Charge transfer with three strictly correlated electrons on 8 sites of a simple cubic lattice

A finite lattice model has three electrons, at most one per site. The sites are A (0,0,0), B (1,1,0), C (0,1,1), D (4,0,0), E (3,1,0), F (4,1,0), G (3,1,1), H (4,1,1). The Coulomb pair energy 60/r is rounded to w = 60, 42, 35, 30, 27, 20, 19, 18, 15, 15, 14 at squared distances r² = 1, 2, 3, 4, 5, 9, 10, 11, 16, 17, 18. For 0 ≤ x ≤ 0.75 the mean occupations are ρ = A x, B 0.45, C 0.15, D 0.2 + x, E 0.8 − x, F 0.35, G 0.75 − x, H 0.3. A plan is a mixture of configurations (lists of occupied sites) with these means, and V(x) is the least mean repulsion of any plan.

The pair energies are
   B  C  D  E  F  G  H
A 42 42 15 19 15 18 14
B    42 19 30 20 27 19
C       14 19 15 20 15
D          42 60 35 42
E             60 60 42
F                42 60
G                   60

Lower bounds. For a potential u on the sites, let c be the least of repulsion minus summed u over the 56 configurations. Averaging over a plan gives V(x) ≥ c + Σ u_i ρ_i(x), a line of slope u_A + u_D − u_E − u_G. Each u below is optimal at the stated x, and a configuration that attains c is in brackets.
1. At x = 0, u = (0, 17, 2, 40, 90, 65, 88, 65) has c = 97 − 178 = −81 (AEG) and Σuρ = 196.2 − 138x, so V ≥ 115.2 − 138x.
2. At x = 0.75, u = (1, 10, 0, 23, 10, 24, 2, 5) has c = 76 − 34 = 42 (ABD) and Σuρ = 28.5 + 12x, so V ≥ 70.5 + 12x.
3. Lines 1 and 2 cross at x ≈ 0.30, where u = (1, 15, 0, 52, 61, 60, 52, 51) has c = 76 − 114 = −38 (ADE) and Σuρ = 141.25 − 60x, so V ≥ 103.25 − 60x.
4. Lines 1 and 3 cross at x ≈ 0.15, where u = (0, 16, 1, 51, 72, 59, 63, 52) has c = 75 − 124 = −49 (AEH) and Σuρ = 158.65 − 84x, so V ≥ 109.65 − 84x.
5. Lines 2 and 3 cross at x ≈ 0.45, where u = (1, 15, 0, 23, 22, 31, 13, 12) has c = 77 − 47 = 30 (ABF) and Σuρ = 53.15 − 11x, so V ≥ 83.15 − 11x.
6. Lines 1 and 4 cross at x ≈ 0.10, where u = (0, 16, 1, 40, 83, 59, 63, 41) has c = 97 − 146 = −49 (AEG) and Σuρ = 161.95 − 106x, so V ≥ 112.95 − 106x.
7. Lines 3 and 4 cross at x ≈ 0.27, where u = (1, 15, 0, 52, 71, 60, 62, 51) has c = 76 − 124 = −48 (ADE) and Σuρ = 156.75 − 80x, so V ≥ 108.75 − 80x.
8. Lines 3 and 5 cross at x ≈ 0.41, where u = (1, 15, 0, 13, 22, 21, 13, 12) has c = 77 − 37 = 40 (ABF) and Σuρ = 47.65 − 21x, so V ≥ 87.65 − 21x.
9. Lines 2 and 5 cross at x = 0.55, where u = (1, 10, 0, 23, 16, 30, 8, 11) has c = 77 − 41 = 36 (ABF) and Σuρ = 41.7, so V ≥ 77.7.
10. Lines 1 and 6 cross at x ≈ 0.07, where u = (0, 17, 2, 40, 90, 65, 70, 47) has c = 97 − 160 = −63 (AEG) and Σuρ = 177.3 − 120x, so V ≥ 114.3 − 120x.
11. Lines 4 and 7 cross at x ≈ 0.23, where u = (1, 16, 0, 52, 72, 60, 62, 51) has c = 76 − 125 = −49 (ADE) and Σuρ = 158 − 81x, so V ≥ 109 − 81x.
12. Lines 5 and 9 cross at x ≈ 0.50, where u = (1, 14, 0, 23, 20, 30, 12, 11) has c = 77 − 45 = 32 (ABF) and Σuρ = 49.7 − 8x, so V ≥ 81.7 − 8x.
13. Lines 6 and 10 cross at x ≈ 0.10, where u = (0, 16, 1, 40, 89, 65, 69, 47) has c = 97 − 158 = −61 (AEG) and Σuρ = 175.15 − 118x, so V ≥ 114.15 − 118x.
14. Lines 4 and 11 cross at x ≈ 0.22, where u = (0, 16, 0, 51, 72, 59, 62, 51) has c = 75 − 123 = −48 (AEH) and Σuρ = 157.45 − 83x, so V ≥ 109.45 − 83x.

Upper bounds. At both ends, and wherever the highest line changes, a plan attains it:
x = 0: 0.25 BEH + 0.2 BFG + 0.2 DEG + 0.15 CEG + 0.15 EFG + 0.05 EGH costs 0.25·91 + 0.2·89 + 0.2·137 + 0.15·99 + 0.15·162 + 0.05·162 = 115.2.
Lines 1 and 10, x = 0.9/18 = 0.05: 0.25 BFG + 0.25 DEG + 0.2 BEH + 0.1 CEH + 0.1 EFG + 0.05 AEG + 0.05 CEG costs 0.25·89 + 0.25·137 + 0.2·91 + 0.1·76 + 0.1·162 + 0.05·97 + 0.05·99 = 108.3.
Lines 10 and 13, x = 0.15/2 = 0.075: 0.275 BFG + 0.275 DEG + 0.175 BEH + 0.125 CEH + 0.075 AEG + 0.05 EFG + 0.025 CEF costs 0.275·89 + 0.275·137 + 0.175·91 + 0.125·76 + 0.075·97 + 0.05·162 + 0.025·94 = 105.3.
Lines 13 and 6, x = 1.2/12 = 0.1: 0.3 BFG + 0.3 DEG + 0.15 BEH + 0.1 CEH + 0.05 AEG + 0.05 AEH + 0.05 CEF costs 0.3·89 + 0.3·137 + 0.15·91 + 0.1·76 + 0.05·97 + 0.05·75 + 0.05·94 = 102.35.
Lines 6 and 4, x = 3.3/22 = 0.15: 0.35 BFG + 0.25 DEG + 0.15 AEH + 0.1 BEH + 0.1 CDE + 0.05 CEH costs 0.35·89 + 0.25·137 + 0.15·75 + 0.1·91 + 0.1·75 + 0.05·76 = 97.05.
Lines 4 and 14, x = 0.2: 0.35 BFG + 0.2 AEH + 0.15 CDE + 0.15 DEG + 0.05 BDG + 0.05 BEH + 0.05 DEH costs 0.35·89 + 0.2·75 + 0.15·75 + 0.15·137 + 0.05·81 + 0.05·91 + 0.05·126 = 92.85.
Lines 14 and 11, x = 0.45/2 = 0.225: 0.35 BFG + 0.225 AEH + 0.15 CDE + 0.1 DEG + 0.075 BDG + 0.075 DEH + 0.025 BDE costs 0.35·89 + 0.225·75 + 0.15·75 + 0.1·137 + 0.075·81 + 0.075·126 + 0.025·91 = 90.775.
Lines 11 and 7, x = 0.25: 0.35 BFG + 0.2 AEH + 0.15 CDE + 0.1 BDG + 0.1 DEH + 0.05 ADE + 0.05 DEG costs 0.35·89 + 0.2·75 + 0.15·75 + 0.1·81 + 0.1·126 + 0.05·76 + 0.05·137 = 88.75.
Lines 7 and 3, x = 5.5/20 = 0.275: 0.325 BFG + 0.175 AEH + 0.15 CDE + 0.125 BDG + 0.125 DEH + 0.075 ADE + 0.025 AFG costs 0.325·89 + 0.175·75 + 0.15·75 + 0.125·81 + 0.125·126 + 0.075·76 + 0.025·75 = 86.75.
Lines 3 and 8, x = 15.6/39 = 0.4: 0.25 BDH + 0.2 ADE + 0.2 BFG + 0.15 AFG + 0.15 CDE + 0.05 AEH costs 0.25·80 + 0.2·76 + 0.2·89 + 0.15·75 + 0.15·75 + 0.05·75 = 79.25.
Lines 8 and 5, x = 4.5/10 = 0.45: 0.3 BDH + 0.2 ADE + 0.2 AFG + 0.15 CDE + 0.1 BFG + 0.05 ABF costs 0.3·80 + 0.2·76 + 0.2·75 + 0.15·75 + 0.1·89 + 0.05·77 = 78.2.
Lines 5 and 12, x = 1.45/3 = 29/60: 0.3 BDH + 7/30 AFG + 1/6 ADE + 0.15 CDE + 1/12 ABF + 1/30 BDF + 1/30 BDG costs 0.3·80 + (7/30)·75 + (1/6)·76 + 0.15·75 + (1/12)·77 + (1/30)·99 + (1/30)·81 = 467/6.
Lines 12 and 9, x = 4/8 = 0.5: 0.3 BDH + 0.2 AFG + 0.15 ADE + 0.15 CDE + 0.1 ABF + 0.05 ADG + 0.05 BDF costs 0.3·80 + 0.2·75 + 0.15·76 + 0.15·75 + 0.1·77 + 0.05·68 + 0.05·99 = 77.7.
Lines 9 and 2, x = 7.2/12 = 0.6: 0.2 ABF + 0.2 ADH + 0.15 ADG + 0.15 BDF + 0.15 CDE + 0.1 BDH + 0.05 ADE costs 0.2·77 + 0.2·71 + 0.15·68 + 0.15·99 + 0.15·75 + 0.1·80 + 0.05·76 = 77.7.
x = 0.75: 0.3 ADH + 0.2 ADF + 0.15 ABD + 0.15 BCD + 0.1 BDF + 0.05 ABF + 0.05 ADE costs 0.3·71 + 0.2·90 + 0.15·76 + 0.15·75 + 0.1·99 + 0.05·77 + 0.05·76 = 79.5.
Mixing neighbouring plans attains it in between, so V is exact throughout. Its greatest sag below its end-to-end chord is 16.91, and relative to that the largest gap was 67% with 2 lines, 16% with 3, 13% with 4, 6.1% with 5, 3.5% with 6 to 8, 2.2% with 9, 0.25% with 10 to 12 and 0.099% with 13.

At a kink two potentials are optimal, so their difference stops a combination of counts n from fluctuating:
x | slope | in every optimal plan
0.05 | −138 → −120 | n(GH) = 1
0.075 | −120 → −118 | n(ADFH) = 1
0.1 | −118 → −106 | n(ABCD) = 1
0.15 | −106 → −84 | n(DH) − n(E) = 0
0.2 | −84 → −83 | n(CGH) = 1
0.225 | −83 → −81 | n(ADF) = 1
0.25 | −81 → −80 | n(BE) = 1
0.275 | −80 → −60 | n(EG) = 1
0.4 | −60 → −21 | n(ABC) = 1
0.45 | −21 → −11 | n(DF) = 1
29/60 | −11 → −8 | n(ACD) − n(E) = 1
0.5 | −8 → 0 | n(BEG) = 1
0.6 | 0 → 12 | n(ABCD) = 2
For any bias b between −60 and −21, V(x) − bx is least at x = 0.4.